Closing an energy window from both sides: 9 electrons in 7 orbitals of BeCl at 1.78 Å

BeCl, with its nuclei 1.78 Å apart along z. We keep 9 electrons in 7 localized ROHF/cc-pVDZ orbitals of the doublet, and freeze the other 12. Filled in the mean field: 1 = sp(Cl), 2 = px(Cl), 3 = py(Cl), 4 = σ(Be–Cl). Half filled: 5 = sp(Be). Empty: 6 = py(Be), 7 = σ*(Be–Cl).

H = Σ h_pq E_pq + ½ Σ (pq|rs)(E_pq E_rs − δ_qr E_ps), where E_pq = a_p†a_q + b_p†b_q, and a and b annihilate up and down electrons. Our bounds are for this finite model, defined by these rounded integrals, with h_pq = h_qp, (pq|rs) = (qp|rs) = (rs|pq) and all others zero. Repulsion integrals under 8 were replaced by their mean field. All energies are in millihartree.
h11 = −4162, h22 = −3836, h33 = −3836, h44 = −4397, h55 = −2053, h66 = −2315, h77 = −2693, h14 = −310, h15 = −61, h17 = 95, h36 = 340, h45 = 213, h47 = 476, h57 = −308
(11|11) = 632, (11|22) = 478, (11|33) = 478, (11|44) = 411, (11|55) = 182, (11|66) = 238, (11|77) = 320, (22|22) = 501, (22|33) = 448, (22|44) = 481, (22|55) = 209, (22|66) = 260, (22|77) = 349, (33|33) = 501, (33|44) = 481, (33|55) = 209, (33|66) = 272, (33|77) = 349, (44|44) = 652, (44|55) = 263, (44|66) = 326, (44|77) = 438, (55|55) = 407, (55|66) = 337, (55|77) = 291, (66|66) = 360, (66|77) = 317, (77|77) = 360
(12|12) = 66, (13|13) = 66, (14|14) = 15, (16|16) = 13, (17|17) = 20, (23|23) = 27, (24|24) = 69, (27|27) = 16, (34|34) = 69, (36|36) = 30, (37|37) = 16, (45|45) = 8, (46|46) = 11, (47|47) = 69, (56|56) = 55, (57|57) = 29, (67|67) = 28
(11|14) = 31, (11|15) = 28, (11|17) = 28, (11|36) = −80, (11|45) = −27, (11|47) = −77, (11|57) = 38, (22|14) = 29, (22|15) = 11, (22|17) = −13, (22|36) = −53, (22|45) = −31, (22|47) = −75, (22|57) = 39, (33|14) = 29, (33|15) = 11, (33|17) = −13, (33|36) = −64, (33|45) = −31, (33|47) = −75, (33|57) = 39, (44|17) = −42, (44|36) = −31, (44|45) = −46, (44|47) = −77, (44|57) = 46, (55|14) = −14, (55|15) = −13, (55|17) = −25, (55|36) = 29, (55|45) = 10, (55|47) = 27, (55|57) = −44, (66|14) = −12, (66|15) = −9, (66|17) = −30, (66|36) = 25, (66|47) = 25, (77|17) = −29, (77|45) = −16, (77|47) = −16, (77|57) = 16
(12|24) = 39, (12|27) = −8, (13|16) = −26, (13|34) = 39, (13|37) = −8, (13|46) = −8, (14|36) = −15, (14|47) = −19, (16|34) = −20, (16|56) = −10, (16|67) = −11, (24|27) = −13, (34|37) = −13, (34|56) = 15, (34|67) = 26, (35|56) = 8, (36|45) = 9, (36|47) = 33, (37|46) = 10, (37|56) = 8, (45|47) = 19, (46|56) = 15, (46|67) = 12, (47|57) = −11, (56|67) = 20

We want a narrow window on the energy E of the lowest doublet. Is the lower bound or the trial state more at fault? The variational 2-RDM (two-electron reduced density matrix) lower bound, or bootstrap, is a semidefinite program. Its unknowns are the one- and two-body moments (expectation values), and it minimizes ⟨H⟩ under conditions that the true state meets. The moments that it finds, the minimizer, need not be those of any state. They can be taken real, and averaged over spin rotations and the changes of orbitals' signs that leave H unchanged. For an open shell, averaging over rotations makes the program smaller but the bound weaker. We start with the sum rules ⟨N⟩ = 9, ⟨E_pq N⟩ = 9⟨E_pq⟩ and ⟨S²⟩ = ¾, and with ⟨O†O⟩ ≥ 0 for every O that removes two electrons (the P condition), adds two (Q) or moves one (G). At each step we try further conditions, going on to larger ones, up to a limit, if none gains much. We shortlist them by their results, and from that list keep the cheapest that gains at least two thirds as much as the best. We then try some larger trial states, and take the smallest that would gain more than that condition did. As if full CI were out of reach, we allow at most 416 coefficients.

For orbital 1, say, α1 = a1†a1, β1 = b1†b1, α1′ = 1 − α1, n1 = E11, m1 = 2 − n1, q1 = n1 − 1, S1 is its spin, and z1, s1 and d1 project on zero, single and double occupation. A configuration lists the number of electrons in each orbital. The upper bound comes from a cheap configuration-interaction (CI) trial state, here CI in the configurations 2222100, 2220102, 2211111, 2202120, 2221020, 2212110, 2202102 and 2022102, at −20033.694. Its main configurations, with their weights rounded down, are 2222100 99.3%, 2212110 0.17%, 2211111 0.17%, 2220102 0.11%, 2202120 0.09%, 2221020 0.03%. We start from the minimizer's likeliest configuration, and add others, now and later, in order of their gains in perturbation theory. Numbers are computed in floating point unless they are called proved. Proved bounds are rounded outwards. Unproved energies and gains can be off by 1 in their last digit, as we round them so that they add up. Working uses the printed numbers, an expectation value given without working uses the unrounded moments, and a 0 may be a small number rounded.

Step 1. P, Q and G give −20037.234, which leaves a gap of 3.540. We show a few of the moments, rounded, in units of 10⁻⁴. We mostly pick ones that differ a lot from the trial state's, or that a test below depends on.
moment | meaning | trial state | minimizer
d7 | σ*(Be–Cl) doubly occupied | 14 | 31
m3 | holes in py(Cl) | 57 | 101
n6 | electrons in py(Be) | 60 | 117
q5n6 | excess electrons in sp(Be) times electrons in py(Be) | −6 | −49
E41 | an electron from sp(Cl) to σ(Be–Cl) | 0 | 24
E74² | a pair from σ(Be–Cl) to σ*(Be–Cl) | −681 | −850
E74E36 | electrons from σ(Be–Cl) to σ*(Be–Cl) and from py(Be) to py(Cl) | 51 | 81
Against the trial state, the minimizer changes the terms of H that move no electrons by +6.02. Among the others, it saves most on moving an electron from sp(Cl) to σ(Be–Cl) (−1.33), then a pair from σ(Be–Cl) to σ*(Be–Cl) (−1.16), then an electron from py(Cl) to py(Be) (−0.71).

Erdahl's T1 condition is ⟨O†O + OO†⟩ ≥ 0 for any sum O of products of three annihilators. The three-body terms cancel. T2 is like T1, but for products of a creator followed by two annihilators. The negative eigenvalues of the whole T1 matrix, over spin orbitals, add up to −249 in those units, with most weight on products of the orbitals 356 (11%), 556 (11%), 457 (9%) and 456 (9%). Those of T2 add up to −1192, led by 6†36 (5%), 6†56 (5%), 6†47 (4%) and 6†46 (3%).

To find the numbered tests, we scan thousands of simple inequalities at the minimizer, and pick a few that it breaks, favouring short ones with a large estimated gain.

(1) X = α5 + β5 + α6 − 1 takes integer values, so X(X − 1) ≥ 0.
⟨½X(X − 1)⟩ = ⟨1 − α5 − β5 − α6 + α5β5 + α5α6 + β5α6⟩ = 10000 − 4999 − 4999 − 58 + 13 + 19 + 15 = −9, which is impossible. The trial state gives 0.

(2) This tests the amplitude for moving two electrons from σ(Be–Cl) and py(Be) to py(Cl) and σ*(Be–Cl) with the T2 operators u = b7†a3a7, v = b7†a4a6 and w = b7†a6a7, writing (u,v) for ⟨u†v + vu†⟩.
(u,u) = ⟨α3α7β7′ + α3′α7′β7⟩ = ⟨α7 − α3′α7 + α3′β7 − α7β7⟩ = 40 − 11 + 12 − 31 = 10
(v,v) = ⟨α4α6β7′ + α4′α6′β7⟩ = ⟨α6 − α4′α6 + α4′β7 − α6β7⟩ = 58 − 17 + 23 − 20 = 44
(w,w) = ⟨α6α7β7′ + α6′α7′β7⟩ = ⟨β7 + α6α7 − α6β7 − α7β7⟩ = 40 + 19 − 20 − 31 = 8
(u,v) = ⟨a3†a7†a6a4⟩ = −23
(u,w) = ⟨a6†a3α7 − a6†a3β7⟩ = −4 − (−5) = 1
(v,w) = ⟨−a7†a4α6 + a7†a4β7⟩ = −(−8) + (−1) = 7
For O = 5u + 3v − 2w, (O,O) = 25(10) + 9(44) + 4(8) + 30(−23) − 20(1) − 12(7) = −116, which is impossible. The trial state gives 81. Mixing in 116/197 ≈ 59% of the trial state would repair it, so alone it can close at most that much of the gap.

Braces limit O to some orbitals. Three sets in braces give the orbitals for each of O's three factors. Doublet or quartet limits O to that spin. We can ask that a few orbitals have a positive reduced density matrix, with only the electron numbers and spins that the other orbitals can complete. Its higher moments are new unknowns, shared with any other condition on those orbitals.
A condition's cost is its number of Lagrange multipliers: one for an equation or inequality, and r(r + 1)/2 for each spin block with r rows, which makes 3724 for P, Q and G. Its least eigenvalue is that of its matrix at the current minimizer, in the moments' units, with a row for each distinct product of operators. Its gain is the rise in the bound when we add it and solve again. A density matrix has a row for each allowed state. Higher moments are chosen to make the least eigenvalue as large as possible, even where kept conditions share them.
To search for good orbitals for a type of condition, we estimate the gains of many choices, solve with up to three of the most promising, and list the best. Other candidates may just take the orbitals of a numbered test. In all we solve with 21 conditions, and list 9. From a long list like this one we also drop some at random, but never the best of all.
condition | cost | least eigenvalue | gain
(2) alone | 1 | – | 0.038
(1) alone | 1 | – | 0.073
density matrix of {5,6} | 15 | −2.2 | 0.073
T1 on {5}{3,6}{4,5,7} | 65 | −14 | 0.273
T2 on {7}†{6,7}{3,4,6} | 81 | −3.4 | 0.039
quartet T1 on {1,3,4,5,6,7} | 210 | −4.7 | 0.109
T1 on {3,5,6,7} | 220 | −11 | 0.195
density matrices of {3,5,6}, {4,5,6} and {4,5,7} | 312 | −1.1 | 0.359
quartet T2 on {5,6,7}†{3,5,6,7}{4,5,6,7} | 465 | −12 | 0.229
We keep T1 on {5}{3,6}{4,5,7}, and the gap falls to 3.267.

We can also lower the upper bound. The trial state has 13 coefficients, one for each spin-adapted configuration, and we try some with more.
trial state | coefficients | fall in energy
the same CI with 2220201 and 2212011 added | 16 | 0.543
CI with a fixed number of electrons in each group of orbitals (2 in {1}, 2 in {2}, 2 in {3,6}, 2 in {4,7}, 1 in {5}) | 17 | −0.448
the same CI with 2220201, 2212011, 1222020 and 2211210 added | 19 | 1.040
CI with at most three singly occupied orbitals | 385 | −0.730
We move to the same CI with 2220201 and 2212011 added, at −20034.237, and the gap falls to 2.724.

Step 2. The unit is now 10⁻⁵.
moment | meaning | trial state | minimizer
d6 | py(Be) doubly occupied | 129 | 380
d7 | σ*(Be–Cl) doubly occupied | 147 | 311
n6 | electrons in py(Be) | 677 | 1261
S2·S4 | spin correlation of px(Cl) and σ(Be–Cl) | 0 | 5
E41 | an electron from sp(Cl) to σ(Be–Cl) | 0 | 238

The negative eigenvalues of T1 add up to −2025, led by 467 (11%), 356 (9%), 366 (9%) and 457 (9%). Those of T2 add up to −10038, led by 7†67 (5%), 6†47 (5%), 7†47 (4%) and 6†57 (3%).

(3) The spin of σ(Be–Cl) can couple to px(Cl) only while that holds one electron, and S2·S4 is −¾ in a singlet and ¼ in a triplet. So S2·S4 ≤ ¼ s2.
⟨¼ s2 − S2·S4⟩ = ¼(1) − 5 = −4.75, which is impossible. The trial state gives 0.

(4) This tests the amplitude for moving an electron from sp(Be) to σ*(Be–Cl) with the T2 operators u = b7†a4a7, v = b5†a4a7 and w = b7†a5a7.
(u,u) = ⟨α4α7β7′ + α4′α7′β7⟩ = ⟨α7 − α4′α7 + α4′β7 − α7β7⟩ = 391 − 313 + 231 − 311 = −2, which is already impossible
(v,v) = ⟨α4β5′α7 + α4′β5α7′⟩ = ⟨α7 + α4′β5 − α4′α7 − β5α7⟩ = 391 + 114 − 313 − 105 = 87
(w,w) = ⟨α5α7β7′ + α5′α7′β7⟩ = ⟨β7 + α5α7 − α5β7 − α7β7⟩ = 391 + 81 − 105 − 311 = 56
(u,v) = ⟨b7†b5α4′ − b7†b5α7⟩ = 67 − 2 = 65
(u,w) = ⟨a5†a4α7 − a5†a4β7⟩ = 25 − (−15) = 40
(v,w) = ⟨−a4†b7†b5a5⟩ = 26
For O = 3u − v − w, (O,O) = 9(−2) + 87 + 56 − 6(65) − 6(40) + 2(26) = −453, which is impossible. The trial state gives 404.

We solve with 15 conditions, and list 8.
condition | cost | least eigenvalue | gain
(3) alone | 1 | – | 0.005
(3) for every choice of orbitals | 42 | – | 0.005
quartet T1 on {1,3,4,5,6,7} | 210 | −47 | 0.142
T2 on {5,6,7}†{7}{3,4,6} | 216 | −63 | 0.082
density matrices of {3,5,6}, {4,5,6} and {4,5,7} | 312 | −6.6 | 0.151
T2 on {4,5,7} | 423 | −63 | 0.076
T1 on {4,5,7}{3,5,6,7}{3,5,6,7} | 650 | −88 | 0.301
density matrix of {4,5,6,7} | 847 | −5.3 | 0.464
We keep the density matrix of {4,5,6,7}, and the gap falls to 2.260.

trial state | coefficients | fall in energy
the same CI with 1222020 and 2211210 added | 19 | 0.497
the same CI with 1222020, 2211210, 0222102 and 1212111 added | 25 | 0.790
CISD (up to two electrons moved from 2222100) | 141 | 1.374
multireference CISD (up to two electrons moved from 2222100 or 2212110) | 248 | 1.545
We move to the same CI with 1222020 and 2211210 added, at −20034.734, and the gap falls to 1.763.

Step 3. The unit is now 10⁻⁴.
moment | meaning | trial state | minimizer
n6 | electrons in py(Be) | 84 | 113
n7 | electrons in σ*(Be–Cl) | 52 | 78
z2 | px(Cl) empty | 1 | 2
S2·S5 | spin correlation of px(Cl) and sp(Be) | 0 | 1
E41 | an electron from sp(Cl) to σ(Be–Cl) | 5 | 26
Against the trial state, the minimizer changes the terms of H that move no electrons by +3.80. Among the others, it saves most on moving an electron from sp(Cl) to σ(Be–Cl) (−1.18), then a pair from σ(Be–Cl) to σ*(Be–Cl) (−0.68), then a pair from sp(Cl) to σ*(Be–Cl) (−0.60).

The negative eigenvalues of T1 add up to −62, led by 366 (20%), 356 (14%), 556 (6%) and 456 (6%). Those of T2 add up to −336, led by 6†47 (4%), 3†36 (3%), 4†36 (3%) and 6†37 (3%).

(5) W = S2·S7 − 3 S2·S5 vanishes unless px(Cl) has an unpaired electron. If only orbital 7 has one too, W ≥ −¾, and if only 5 has, W ≥ −¾. If both have, W is −½ in the quartet and ½ ± ½√13 in the doublets. So, rounding down, W ≥ −(11/8) s2.
⟨(11/8) s2 + S2·S7 − 3 S2·S5⟩ = (11/8)(0) + 0 − 3(1) = −3, which is impossible. The trial state gives 0.

We solve with 19 conditions, and list 9.
condition | cost | least eigenvalue | gain
(5) alone | 1 | – | 0.005
T2 on {3,6}†{3,6}{5,7} | 172 | −2.8 | 0.010
quartet T2 on {1,4}†{1,5,6,7}{4,5,6,7} | 210 | −0.73 | 0.011
T1 on {4,5,7}{3,5,6,7}{3,5,6,7} | 650 | −4.1 | 0.066
T1 on {3,4,5,6,7} | 875 | −4.1 | 0.074
density matrices of {1,4,5,6} and {3,5,6,7} | 1694 | −0.18 | 0.368
T2 on {3,4,6,7}†{3,6}{3,4,5,7} | 2236 | −5.3 | 0.082
T1 on {1,3,4,5,6,7} | 2695 | −7.5 | 0.265
quartet T2 on {1,3,4,6,7}†{1,4,5,6,7}{3,4,5,6,7} | 2850 | −3.8 | 0.126
We keep the density matrices of {1,4,5,6} and {3,5,6,7}, and the gap falls to 1.395.

trial state | coefficients | fall in energy
the same CI with 0222102 and 1212111 added | 25 | 0.293
the same CI with 0222102, 1212111, 1221102, 2221002, 0222120, 2201121, 2220120 and 2221101 added | 34 | 0.817
CI with at most one singly occupied orbital | 105 | −2.869
CISD (up to two electrons moved from 2222100) | 141 | 0.877
We move to the same CI with 0222102, 1212111, 1221102, 2221002, 0222120, 2201121, 2220120 and 2221101 added, at −20035.551, and the gap falls to 0.578.

Step 4. The unit is now 10⁻⁵.
moment | meaning | trial state | minimizer
n6 | electrons in py(Be) | 917 | 1077
s5 | sp(Be) singly occupied | 99822 | 99720
S2·S5 | spin correlation of px(Cl) and sp(Be) | 0 | 4
S2·S6 | spin correlation of px(Cl) and py(Be) | 0 | 9
E41 | an electron from sp(Cl) to σ(Be–Cl) | 164 | 229

The negative eigenvalues of T1 add up to −265, led by 366 (14%), 456 (10%), 357 (10%) and 467 (8%). Those of T2 add up to −1372, led by 6†47 (5%), 6†37 (4%), 4†46 (3%) and 4†26 (3%).

(6) While px(Cl) holds one electron, the other orbitals have spin 0 or 1, to make ½ in all. Then S2·S = ½(S² + S2² − (S − S2)²) is ¾ or −¼. So S2·S ≤ ¾ s2.
⟨S2·S⟩ = ⟨¾ s2 + S1·S2 + S2·S3 + S2·S4 + S2·S5 + S2·S6 + S2·S7⟩ = ¾(2) + 2 + 1 + 1 + 4 + 9 + 0 = 18.5
⟨¾ s2 − S2·S⟩ = ¾(2) − 18.5 = −17, which is impossible. The trial state gives 0.

T2′ extends T2 by letting each of its two squares add its own single annihilators, on any of the same orbitals, to O.
We solve with 16 conditions, and list 9.
condition | cost | least eigenvalue | gain
(6) for every choice of orbitals | 7 | – | 0.011
quartet T1 | 630 | −6.8 | 0.006
quartet T2 on {1,4,7}†{1,4,5,6,7}{3,4,5,6,7} | 1035 | −5.2 | 0.011
T1 on {1,3,4,5,6,7} | 2695 | −36 | 0.103
T2 on {3,4,5,6,7}†{3,4,6,7}{3,4,6,7} | 3705 | −12 | 0.009
all of T1 | 6958 | −36 | 0.121
quartet T2 on {1,3,4,5,6,7}†{1,3,4,5,6,7}{2,3,4,5,6,7} | 8001 | −21 | 0.063
T2′ on {3,4,5,6,7}†{3,4,6,7}{4,5,6,7} | 9150 | −42 | 0.082
T2′ on {3,4,5,6,7} | 10455 | −43 | 0.086
We keep T1 on {1,3,4,5,6,7}, and the gap falls to 0.475.

trial state | coefficients | fall in energy
the same CI with 2210112, 1212210, 1221120 and 2222001 added | 41 | 0.103
the same CI with 2210112, 1212210, 1221120, 2222001, 1221201, 2221200, 2202021 and 1202121 added | 47 | 0.170
multireference CISD (up to two electrons moved from 2222100 or 2212110) | 248 | 0.231
CISDT (up to three electrons moved from 2222100) | 345 | 0.250
We move to the same CI with 2210112, 1212210, 1221120, 2222001, 1221201, 2221200, 2202021 and 1202121 added, at −20035.721, and the gap falls to 0.305.

Step 5.
moment | meaning | trial state | minimizer
n6 | electrons in py(Be) | 964 | 1047
s5 | sp(Be) singly occupied | 99796 | 99744
z2 | px(Cl) empty | 12 | 20
S2·S6 | spin correlation of px(Cl) and py(Be) | 0 | 7
E41 | an electron from sp(Cl) to σ(Be–Cl) | 194 | 221
Against the trial state, the minimizer changes the terms of H that move no electrons by +0.85. Among the others, it saves most on moving an electron from sp(Cl) to σ(Be–Cl) (−0.15), then a pair from σ(Be–Cl) to σ*(Be–Cl) (−0.15), then an electron from py(Cl) to py(Be) (−0.12).

The negative eigenvalues of T1 add up to −41, led by 267 (31%), 266 (19%), 177 (12%) and 277 (9%). Those of T2 add up to −552, led by 4†26 (9%), 3†26 (4%), 2†26 (4%) and 1†26 (4%).

(7) The spin of py(Be) can couple to px(Cl) only while that holds one electron. So S2·S6 ≤ ¼ s2.
⟨¼ s2 − S2·S6⟩ = ¼(1) − 7 = −6.75, which is impossible. The trial state gives 0.

We solve with 5 conditions, and list 4.
condition | cost | least eigenvalue | gain
(7) alone | 1 | – | 0.002
all of T1 | 6958 | −6.6 | 0.018
quartet T2 on {1,2,3,4,6,7}†{1,3,4,5,6,7}{2,3,4,5,6,7} | 8001 | −3.2 | 0.013
T2 on {1,2,3,4}†{4,6,7}{1,2,3,4,5} | 8382 | −9.3 | 0.008
We keep all of T1, and the gap falls to 0.287.

trial state | coefficients | fall in energy
the same CI with 2211012 and 2201220 added | 50 | 0.018
the same CI with 2211012, 2201220, 2210211 and 2220021 added | 53 | 0.033
the same CI with 2211012, 2201220, 2210211, 2220021, 1222002, 1211112, 2200122 and 2022120 added | 61 | 0.050
CISDT (up to three electrons moved from 2222100) | 345 | 0.080
We move to the same CI with 2211012, 2201220, 2210211 and 2220021 added, at −20035.754, and the gap falls to 0.254.

We stop here, as the gap is under 0.3.

These five additions cost 12259. Leaving out each addition in turn would lose 0.000, 0.220, 0.199, 0.000 and 0.018. So T1 on {1,3,4,5,6,7}, for one, could now be dropped. For comparison, with the last trial state, P, Q and G would leave 0.623 with all of T1 at a cost of 6958, or 0.104 with all of T2′ at a cost of 74781.

For the member of the multiplet with Sz = S, which S₊ annihilates, instead of the average over rotations, P, Q and G alone would cost 10675 and leave an energy gap of 0.565.

For the conditions that we kept, the Lagrange multipliers write H as a constant plus terms with nonnegative expectation values (a sum-of-squares certificate, too long to print). Rounding them and the trial state, checking in exact arithmetic and rounding the result outwards proves −20036.009 ≤ E ≤ −20035.754.
Evaluating the certificate in the trial state shows where the remaining gap is, rounded so as to add up: 0.001 in P, 0.046 in Q, 0.080 in G, 0.021 in the density matrix of {4,5,6,7}, 0.042 in the density matrices of {1,4,5,6} and {3,5,6,7}, 0.006 in T1 on {1,3,4,5,6,7} and 0.058 in all of T1. The other condition has under 0.001. Full CI, which is affordable here, gives −20035.808, so 0.054 of the gap is the trial state's own error.